Temple and Lehmann bounds for an algebraic well in the p wave

In the continuum in three dimensions, H = −∇² + V(r) (ħ = 1, mass ½), with V(r) = −400/(1 + r)⁴. Bound the lowest level E with ℓ = 1, using N-term polynomials in r times r² e^(−8r) or in r² times r² e^(−12.5r²) as reduced radial functions. Errors are relative to the binding energy.

Bounds are rounded outwards (lower ones down, upper ones up), and Temple's parameter ρ is rounded down. Errors and the gap come from the printed numbers.

Temple's bound, E ≥ ⟨H⟩ − σ²/(ρ − ⟨H⟩) with σ² = ⟨H²⟩ − ⟨H⟩², follows from (H − E)(H − ρ) ≥ 0. It needs a ρ above ⟨H⟩ and no higher than the rest of this sector's spectrum. Interval arithmetic shows V ≥ −42.2/r. That Coulomb potential, a constant plus −b/r with b = 42.2, adds −b²/(2n + 4)² to that constant for n nodes. It therefore has its second level at −(42.2/6)² ≈ −49.47, so take ρ = −50. For reference, node counting gives −87.112924 < E < −87.112923. The tables give the N-term Ritz upper bound, that state's variance and Temple bound, and Lehmann's lower bound. Brackets give errors from the middle of the node count's interval.

For u = r² e^(−8r), Hu/u = 32/r − 64 − 400/(1 + r)⁴. ⟨1/r⟩ = 4 and ⟨1/(1 + r)⁴⟩ ≈ 0.3725993, so ⟨H⟩ ≈ −85.0397. The square is 1024/r² − 4096/r + 4096 − 25600/(r(1 + r)⁴) + 51200/(1 + r)⁴ + 160000/(1 + r)⁸, so ⟨H²⟩ ≈ 21845.3 − 16384.0 + 4096.0 − 45774.9 + 19077.1 + 25429.8 ≈ 8289.3 and σ² ≈ 1057.5. Temple subtracts 1057.5/35.040 ≈ 30.18.
With u normalized and ru added, the matrices of 1, H and H² are S ≈ [[1, 0.3125], [0.3125, 0.117188]], H ≈ [[−85.0397, −27.0834], [−27.0834, −8.87692]] and G ≈ [[8289.29, 2229.02], [2229.02, 750.028]]. From the unrounded entries, Ritz's equation is λ² + 98.0667λ + 1094.57 ≈ 0. Lehmann's bound, the best Temple bound in the span, is the root below ρ of det(G − ρH − λ(H − ρS)), here λ² − 111.985λ − 18417.8 ≈ 0.
N | Ritz | its σ² | its Temple bound | Lehmann
1 | −85.0 (2.4%) | 1060 | −115.3 (32%) | −115.3 (32%)
2 | −85.2 (2.2%) | 767 | −107.0 (23%) | −90.9 (4.3%)
3 | −86.78 (0.38%) | 100.1 | −89.6 (2.9%) | −87.89 (0.89%)
4 | −87.096 (0.019%) | 5.26 | −87.24 (0.15%) | −87.24 (0.15%)
6 | −87.1088 (0.0047%) | 6.24 | −87.28 (0.19%) | −87.165 (0.060%)
8 | −87.11269 (0.00027%) | 0.244 | −87.1193 (0.0073%) | −87.1145 (0.0018%)
At N = 8 (1.2 s), the Ritz state's innermost 1% of probability carries 74% of σ², and its outermost 1% carries 6%. The node count's ρ = −31.9 would take Lehmann's bound to −87.11378 (0.00098%).

For u = r² e^(−12.5r²), Hu/u = 125 − 625r² − 400/(1 + r)⁴. ⟨r²⟩ = 0.1 and ⟨1/(1 + r)⁴⟩ ≈ 0.3687147, so ⟨H⟩ ≈ −84.9859. The square is 15625 − 156250r² + 390625r⁴ − 100000/(1 + r)⁴ + 500000r²/(1 + r)⁴ + 160000/(1 + r)⁸, so ⟨H²⟩ ≈ 15625.0 − 15625.0 + 5468.8 − 36871.5 + 15333.4 + 23650.6 ≈ 7581.3 and σ² ≈ 358.7. Temple subtracts 358.7/34.99 ≈ 10.25.
Adding r²u gives S ≈ [[1, 0.1], [0.1, 0.014]], H ≈ [[−84.9859, −8.51675], [−8.51675, −0.900531]] and G ≈ [[7581.34, 765.041], [765.041, 82.1079]]. From the unrounded entries, Ritz's equation is λ² + 96.7458λ + 999.341 ≈ 0. Lehmann's is λ² + 78.5320λ − 1587.86 ≈ 0.
N | Ritz | its σ² | its Temple bound | Lehmann
1 | −84.98 (2.4%) | 359 | −95.3 (9.4%) | −95.3 (9.4%)
2 | −84.98 (2.4%) | 359 | −95.3 (9.4%) | −95.3 (9.4%)
3 | −86.86 (0.29%) | 91.5 | −89.4 (2.6%) | −89.2 (2.4%)
4 | −86.88 (0.27%) | 81.4 | −89.1 (2.3%) | −88.9 (2.1%)
6 | −87.070 (0.049%) | 25.55 | −87.76 (0.74%) | −87.70 (0.67%)
8 | −87.100 (0.015%) | 10.3 | −87.38 (0.31%) | −87.36 (0.28%)
At N = 8 (1.7 s), the Ritz state's innermost 1% of probability carries 49% of σ², and its outermost 1% carries 6%.

With ρ = −50, the tables give at best −87.1145 ≤ E ≤ −87.11269, a gap of 0.0021%.